⁸⁴Mo in the g9/2–d5/2 shell model with pairing and quadrupole forces, spin 2

⁸⁴Mo is modelled as two protons and two neutrons outside an inert ⁸⁰Zr core, in the finite basis of the orbits 0g9/2 and 1d5/2 at ε = 0 and 3 MeV. They interact only through isovector pairing of time-reversed states, with G = 0.15 MeV (so that a J = 0 pair in one orbit gains (j + ½)G), and the force −0.02 MeV·(r₁r₂/b²)² P₂(cos θ₁₂) between distinct nucleons, for oscillator orbitals of length b. Bound E, the lowest of the 104 levels with spin I = 2.

After allowing for any numerical error, bounds are rounded outwards (lower ones down, upper ones up). Gaps come from the printed numbers, and each set of other percentages is rounded to sum to 100%, counting any unlisted rest.

Diagonal elements of the interaction V, in MeV:
g9/2–g9/2, J = 0…9: −0.90, −0.13, −0.10, −0.05, −0.002, 0.04, 0.07, 0.07, 0.03, −0.08
g9/2–d5/2, J = 2…7: −0.11, −0.04, 0.04, 0.04, 0.11, −0.17 (T = 0) and −0.12, −0.04, 0.02, 0.10, −0.003, 0.04 (T = 1)
d5/2–d5/2, J = 0…5: −0.59, −0.09, −0.01, 0.06, 0.07, −0.05
Between J = 0 pairs in g9/2, d5/2, V ≈ [−0.90, −0.71; −0.71, −0.59].

Average over all determinants of protons (g9/2)², neutrons (g9/2)². Pair counts times means of the unrounded V, isospin 0 then 1, are 2.2·(−0.013) + 3.8·(−0.0004) for g9/2–g9/2. With Σε = 0, this centroid, taken without regard to spin, is −0.03.

H is the sum over 6 pairs of V + (ε₁ + ε₂)/3, whose lowest eigenvalues, with their (J, T), are at least −1.100 (0, 1), −0.137 (1, 0), −0.103 (2, 1) and −0.081 (9, 0). So E ≥ 6·(−1.100) ≥ −6.60. By Yang's bound one pair state holds at most 4·30/(2·32) = 15/8 pairs, so filling the multiplets gives E ≥ (45/8)·(−1.100) + (3/8)·(−0.137) ≥ −6.24.

Minimizing ⟨H⟩ over two-body density matrices that obey necessary conditions gives a lower bound. Coupled to good angular momentum, the matrix has 44 entries, with ⟨I²⟩ = 6 (which fixes the spin only on average). D, Q and G require ⟨O†O⟩ ≥ 0 for O = aa, a†a† and a†a, and T1 and T2 require ⟨O†O + OO†⟩ ≥ 0 for a†a†a† and a†a†a, in blocks labelled by the rank and isospin of O. Where a row's optimum clearly violates a block not yet imposed, one is named.
conditions | blocks, largest size | E ≥ | gap | violated eigenvalue | time
D | 16, 3 | −4.37 | 203% | G(9, 0): −0.16 | 20 ms
DQ | 32, 3 | −4.37 | 203% | G(9, 0): −0.16 | 40 ms
DG | 36, 4 | −2.48 | 71% | T2(11/2, 1/2): −0.044 | 60 ms
DQG | 52, 4 | −2.48 | 71% | T2(11/2, 1/2): −0.044 | 80 ms
+T1 | 76, 16 | −2.48 | 71% | T2(11/2, 1/2): −0.044 | 0.2 s
+T2 | 103, 50 | −2.25 | 55% | – | 1 s
From above, diagonalization (1,070 states, 50 ms) gives −1.46. So −2.25 ≤ E ≤ −1.46 MeV, with the lower bound from the +T2 row, whose own certificate isn't printed. Gaps to that upper bound are shares of 1.43 MeV, the trial state's gain below the centroid.

In the trial state, the DQG certificate's squares make up its gap of 1.02 MeV (G 92%, D 8%). Of its 20 G blocks, these matter most. Listed, from unrounded values, are the lowest eigenvalue at the DQ optimum, the MeV lost if the block is dropped, its squares' value in the trial state, and the main transitions in its leading square.
block | eigenvalue | loss | value | transitions
(9, 0) | −0.16 | 0.11 | 0.14 | 100% g9/2→g9/2
(7, 0) | −0.16 | 0.088 | 0.38 | 97% d5/2→g9/2
(5, 0) | −0.15 | 0.060 | 0.20 | 85% d5/2→d5/2, 15% g9/2→g9/2
(0, 1) | 0.04 | 0.039 | <0.001 | 50% d5/2→d5/2, 50% g9/2→g9/2
(3, 0) | −0.09 | 0.037 | 0.16 | 45% d5/2→d5/2, 39% g9/2→g9/2, 15% d5/2→g9/2
(2, 0) | −0.06 | 0.018 | 0.01 | 96% d5/2→g9/2, 4% g9/2→d5/2

The orbits' occupations (uncertified), and the number of pairs in the fullest J = 0 isotriplet:
optimum | g9/2 | d5/2 | pairs
DQ | 3.77 | 0.23 | 3.81
DQG | 3.93 | 0.07 | 2.19
+T1 | 3.93 | 0.07 | 2.19
+T2 | 3.94 | 0.06 | 2.10
diagonalization | 3.97 | 0.03 | 1.16

The lowest level of each of these spins, with the same H, has these two lower bounds and upper bound:
I | DQG | +T2 | E ≤
0 | −2.47 | −2.26 | −2.22
2 | −2.48 | −2.25 | −1.46
4 | −2.46 | −2.17 | −1.25
6 | −2.41 | −2.05 | −1.13
8 | −2.29 | −1.87 | −1.18
10 | −2.09 | −1.63 | −0.15
These figures can't order I = 2 against I = 0. Above the I = 0 level, I = 4 lies at 0.05 to 1.01, I = 8 lies at 0.35 to 1.08 and I = 6 lies at 0.17 to 1.13 MeV, and I = 10 lies above it too. A mixture of the I = 0 and 8 trial states has the same ⟨I²⟩ as I = 2 and an energy of at most −2.13, so no further positivity condition could lift that spin's bound above that energy.